Gap between bands −2 and −1 in the continuum model of graphene twisted by 1°, with a sublattice mass

Write wave vectors in the basis of two unit moiré reciprocal vectors, the second 60° anticlockwise of the first, so that G has integer entries and K = (1/3, 1/3). In one valley and in meV, layer 1 has 300 σ·p + 10 σz with p = k + G + K, and layer 2 has 300 σ·p − 10 σz with p = k + G − K. Tunnelling from 2 to 1 is T = Σ (40 + 110 σ·n) exp(iq·r), over q = (−1/3, −1/3), (2/3, −1/3), (−1/3, 2/3), where n is q's direction turned anticlockwise by 90°. Number the bands in order as …, −1, 1, …, continuing from the bare cones. Bound Δ = min E₋₁(k) − max E₋₂(k).

Bounds, including those on ‖W‖ and |k| below, are rounded outwards (lower ones down, upper ones up). Percentages and bounds on Δ come from the printed numbers.

T is 40 times one sum of three phases on its diagonal, and 110 times two others off it, and the three sums' squared sizes add up to 9. So W, which is all of H but the kinetic term, has ‖W‖ ≤ 3√(40² + 110²) + 10 ≤ 362.

H has no lowest level, so a truncated matrix A gives no bound by itself. In the window |E| < 140, and for |k| ≤ 0.578, an omitted wave keeps a margin d = 300(|G ± K| − 0.578) − 362 − 140. If every d is positive, the omitted block of H − E has an inverse between ±1/d, even while W is being switched on. So by the Schur complement, with N states kept, bands −2 and −1 lie between levels N/2 − 1 and N/2 of A − R and the same levels of A + R, where R = Σ W|p⟩⟨p|W/d over the omitted states. A bound counts only if it falls inside the window. Where a coarse search puts the edges:

states | least d | E₋₂ at (1/12, −1/12), in A | certified | E₋₁ at Γ, in A | certified
24 | 300(√(7/3) − 0.578) − 502 ≈ −217 | −69.57 | no bound | −10.97 | no bound
48 | 300(√(13/3) − 0.578) − 502 ≈ −51 | −68.48 | no bound | −10.90 | no bound
108 | 300(√(25/3) − 0.578) − 502 ≈ 191 | −68.534 | [−68.540, −68.528] | −10.735 | [−10.742, −10.728]

In A, E₋₂ is too low with 24 states and too high with 48 states, and E₋₁ is too low with 24 or 48 states. Threefold rotations leave 1/3 of the zone, a polygon with corners Γ = (0, 0), M′ = (1/2, −1/2), M = (0, 1/2), K′ = (2/3, −1/3) and K = (1/3, 1/3).

k | bare cones | E₋₂ | E₋₁
Γ | −173, −173 | [−70.9, −70.8] | [−10.8, −10.7]
M′ | −87, −87 | [−112.6, −112.4] | [−3.8, −3.7]
K | −173, 0 | [−117.6, −117.2] | [−0.2, 0.1]
K′ | −173, 0 | [−117.6, −117.2] | [−0.2, 0.1]

A is affine in k. On a triangle, the top Ritz value of A + R in the centre's states up to band −2 is convex, and so greatest at a corner. Six triangles give E₋₂ ≤ −43.2:

corners | top Ritz value there
Γ, M, (1/6, 1/6) | −43.2, −106.4, −82.9
Γ, (1/3, −1/6), K | −44.1, −72.1, −101.4
Γ, M′, (1/3, −1/6) | −43.2, −106.4, −82.9
(1/6, 1/6), M, K | −82.2, −107.5, −112.8
(1/3, −1/6), M′, K′ | −82.2, −107.5, −112.8
(1/3, −1/6), K′, K | −79.0, −106.0, −92.6

For E₋₁, add to A − R a large multiple of the projector on the centre's states up to band −2. By its rank, the least eigenvalue is still at most the level that bounds E₋₁. That is concave, and so least at a corner. Six triangles give E₋₁ ≥ −33.3:

corners | least eigenvalue there
Γ, M, (1/6, 1/6) | −28.0, −17.4, −8.8
Γ, (1/3, −1/6), K | −33.3, −13.7, −27.4
Γ, M′, (1/3, −1/6) | −28.0, −17.4, −8.8
(1/6, 1/6), M, K | −10.2, −11.1, −5.8
(1/3, −1/6), M′, K′ | −10.2, −11.1, −5.8
(1/3, −1/6), K′, K | −12.9, −14.2, −26.0

Conversely, E₋₂ ≥ −68.509 at (0, 5/64), found by the bisection below, and E₋₁ ≤ −10.728 at Γ, so Δ ≤ 57.781. The slack is the distance to that, as a share of its size. Now bisect the worst cell repeatedly, each half keeping its parent's bound if that is better.

triangles | max E₋₂ ≤ | min E₋₁ ≥ | Δ ≥ | slack | time
6 + 6 | −43.2 | −33.3 | 9.9 | 83% | 0.2 s
24 + 24 | −67.3 | −12.7 | 54.6 | 5.5% | 1.1 s
100 + 100 | −68.443 | −10.743 | 57.700 | 0.14% | 4.8 s

So 57.700 ≤ Δ ≤ 57.781 meV. Discarding the cells whose bounds rule them out puts the maximum within 0.18 of (0, 5/64) and the minimum within 0.15 of Γ, up to symmetry.